Mean-field theory and entanglement in a compass model in a field on a tree of six sites

Each site has a spin ½ with Pauli matrices X, Y, Z, and a string is a product of these. Is the lowest energy of a product of single-site states also a lower bound on the lowest eigenvalue E₀?
  (a) H = −Y₁Y₂ − X₂X₃ − Z₂Z₄ − Y₄Y₅ − X₄X₆ − Y₁ − Y₂ − Y₃ − Y₄ − Y₅ − Y₆
  (b) H = −3Z₁Z₂ − 3Y₂Y₃ − 3X₂X₄ − 3Y₄Y₅ − 3Z₄Z₆ − 2Y₁ − 2Y₂ − 2Y₃ − 2Y₄ − 2Y₅ − 2Y₆

Bounds are rounded outwards (lower ones down, upper ones up). Percentages come from the rounded numbers as printed.

(a) Such a product, with Bloch vectors (xᵢ, yᵢ, zᵢ), has the energy E = −y₁y₂ − x₂x₃ − z₂z₄ − y₄y₅ − x₄x₆ − y₁ − y₂ − y₃ − y₄ − y₅ − y₆. Each vector has length at most 1, so with one Lagrange multiplier for each site,
  L = 2y₁² + 2(x₂² + y₂² + z₂²) + (x₃² + y₃²) + 2(x₄² + y₄² + z₄²) + 2y₅² + (x₆² + y₆²) ≤ 10,
and completing the squares gives
  2E + L + 6 = (−x₂ + x₃)² + x₂² + (−x₄ + x₆)² + x₄² + (y₃ − 1)² + (y₆ − 1)² + (1/2)(2z₂ − z₄)² + (3/2)z₄² + (1/2)(2y₁ − y₂ − 1)² + (3/2)(y₂ − 1)² + (1/2)(2y₄ − y₅ − 1)² + (3/2)(y₅ − 1)².
So every product of single-site states, and every mixture of them, has E ≥ −(10 + 6)/2 = −8.

Now allow entanglement, and start from the state with Y₁ = Y₂ = Y₃ = Y₄ = Y₅ = Y₆ = 1. With c = cos θ and s = sin θ, U = exp(iθG/2) has U†PU = cP + i·sPG if P anticommutes with G. Apply U in turn for
  G = X₄Z₆, c₁ = 24/25, s₁ = 7/25
  G = X₂Z₃, c₂ = 24/25, s₂ = 7/25
  G = Z₂X₄, c₃ = 40/41, s₃ = −9/41
Only products of the fixed strings have nonzero means in the starting state, so ⟨Y₁Y₂⟩ = ⟨Y₂⟩ = c₂c₃ = 192/205, ⟨X₂X₃⟩ = s₂c₃ = 56/205, ⟨Z₂Z₄⟩ = −c₁s₃ = 216/1025, ⟨Y₄Y₅⟩ = ⟨Y₄⟩ = c₁c₃ = 192/205, ⟨X₄X₆⟩ = s₁ = 7/25, ⟨Y₁⟩ = ⟨Y₅⟩ = 1, ⟨Y₃⟩ = c₂ = 24/25, ⟨Y₆⟩ = c₁ = 24/25. This gives ⟨H⟩ = −192/205 − 56/205 − 216/1025 − 192/205 − 7/25 − 1 − 192/205 − 24/25 − 192/205 − 1 − 24/25 = −8641/1025 ≤ −8.4302. That is 5.4% deeper than the bound on products. So mean-field theory gives no lower bound, and every ground state is entangled.

On any set of mutually anticommuting strings P, Σ⟨P⟩² ≤ 1, because the operator Σ⟨P⟩P has the mean Σ⟨P⟩² and squares to that same number. These inequalities can be added with weights. The weighted sets
  1 × {Y₁}
  1 × {X₂X₃, Y₃}
  1 × {Y₁Y₂, X₂X₃, Z₂Z₄}
  1 × {X₂X₃, Z₂Z₄, Y₂}
  1 × {Y₅}
  1 × {Z₂Z₄, Y₄Y₅, X₄X₆}
  1 × {Z₂Z₄, X₄X₆, Y₄}
  1 × {X₄X₆, Y₆}
add up to ⟨Y₁Y₂⟩² + 3⟨X₂X₃⟩² + 4⟨Z₂Z₄⟩² + ⟨Y₄Y₅⟩² + 3⟨X₄X₆⟩² + ⟨Y₁⟩² + ⟨Y₂⟩² + ⟨Y₃⟩² + ⟨Y₄⟩² + ⟨Y₅⟩² + ⟨Y₆⟩² ≤ 8. By Cauchy–Schwarz, with each squared coupling divided by its coefficient in that sum,
  ⟨H⟩² ≤ 8·(1 + 1/3 + 1/4 + 1 + 1/3 + 1 + 1 + 1 + 1 + 1 + 1) = 214/3,
so all states have ⟨H⟩ ≥ −8.4460.

Hence −8.4460 ≤ E₀ ≤ −8.4302, a gap of 0.19% of the trial energy's depth below the spectrum's mean (at 0). Numerically (uncertified) E₀ ≈ −8.4377, so the lower bound has 53% of the slack.

(b) Here E = −3z₁z₂ − 3y₂y₃ − 3x₂x₄ − 3y₄y₅ − 3z₄z₆ − 2y₁ − 2y₂ − 2y₃ − 2y₄ − 2y₅ − 2y₆. With
  L = 2(y₁² + z₁²) + 5(x₂² + y₂² + z₂²) + 5y₃² + 5(x₄² + y₄² + z₄²) + 5y₅² + 2(y₆² + z₆²) ≤ 24,
we have
  2E + L + 12 = 2(y₁ − 1)² + 2(y₆ − 1)² + (1/2)(2z₁ − 3z₂)² + (1/2)z₂² + (1/2)(−3z₄ + 2z₆)² + (1/2)z₄² + (1/5)(5x₂ − 3x₄)² + (16/5)x₄² + (1/5)(5y₂ − 3y₃ − 2)² + (16/5)(y₃ − 1)² + (1/5)(5y₄ − 3y₅ − 2)² + (16/5)(y₅ − 1)².
So every product of single-site states has E ≥ −(24 + 12)/2 = −18.

Now allow entanglement, and start from the state with Y₁ = Y₂ = Y₃ = Y₄ = Y₅ = Y₆ = 1. Apply U in turn for
  G = Z₄X₆, c₁ = 12/13, s₁ = −5/13
  G = X₁Z₂, c₂ = 12/13, s₂ = −5/13
  G = Z₂X₄, c₃ = 24/25, s₃ = 7/25
Then ⟨Z₁Z₂⟩ = −s₂ = 5/13, ⟨Y₂Y₃⟩ = ⟨Y₂⟩ = c₂c₃ = 288/325, ⟨X₂X₄⟩ = c₂s₃ = 84/325, ⟨Y₄Y₅⟩ = ⟨Y₄⟩ = c₁c₃ = 288/325, ⟨Z₄Z₆⟩ = −s₁c₃ = 24/65, ⟨Y₁⟩ = c₂ = 12/13, ⟨Y₃⟩ = ⟨Y₅⟩ = 1, ⟨Y₆⟩ = c₁ = 12/13. This gives ⟨H⟩ = −3·(5/13) − 3·(288/325) − 3·(84/325) − 3·(288/325) − 3·(24/65) − 2·(12/13) − 2·(288/325) − 2 − 2·(288/325) − 2 − 2·(12/13) = −6367/325 ≤ −19.5907. That is 8.8% deeper than the bound on products, so the ground state is entangled.

The weighted sets
  2 × {Z₁Z₂, Y₁}
  2 × {Y₃}
  3 × {Z₁Z₂, Y₂Y₃, X₂X₄}
  2 × {Z₁Z₂, X₂X₄, Y₂}
  2 × {Y₅}
  3 × {X₂X₄, Y₄Y₅, Z₄Z₆}
  2 × {X₂X₄, Z₄Z₆, Y₄}
  2 × {Z₄Z₆, Y₆}
add up to 7⟨Z₁Z₂⟩² + 3⟨Y₂Y₃⟩² + 10⟨X₂X₄⟩² + 3⟨Y₄Y₅⟩² + 7⟨Z₄Z₆⟩² + 2⟨Y₁⟩² + 2⟨Y₂⟩² + 2⟨Y₃⟩² + 2⟨Y₄⟩² + 2⟨Y₅⟩² + 2⟨Y₆⟩² ≤ 18. By Cauchy–Schwarz,
  ⟨H⟩² ≤ 18·(9/7 + 9/3 + 9/10 + 9/3 + 9/7 + 4/2 + 4/2 + 4/2 + 4/2 + 4/2 + 4/2) = 13527/35,
so all states have ⟨H⟩ ≥ −19.6593.

Hence −19.6593 ≤ E₀ ≤ −19.5907, a gap of 0.35% of the trial energy's depth below the spectrum's mean (at 0). Numerically E₀ ≈ −19.6203, so the lower bound has 57% of the slack.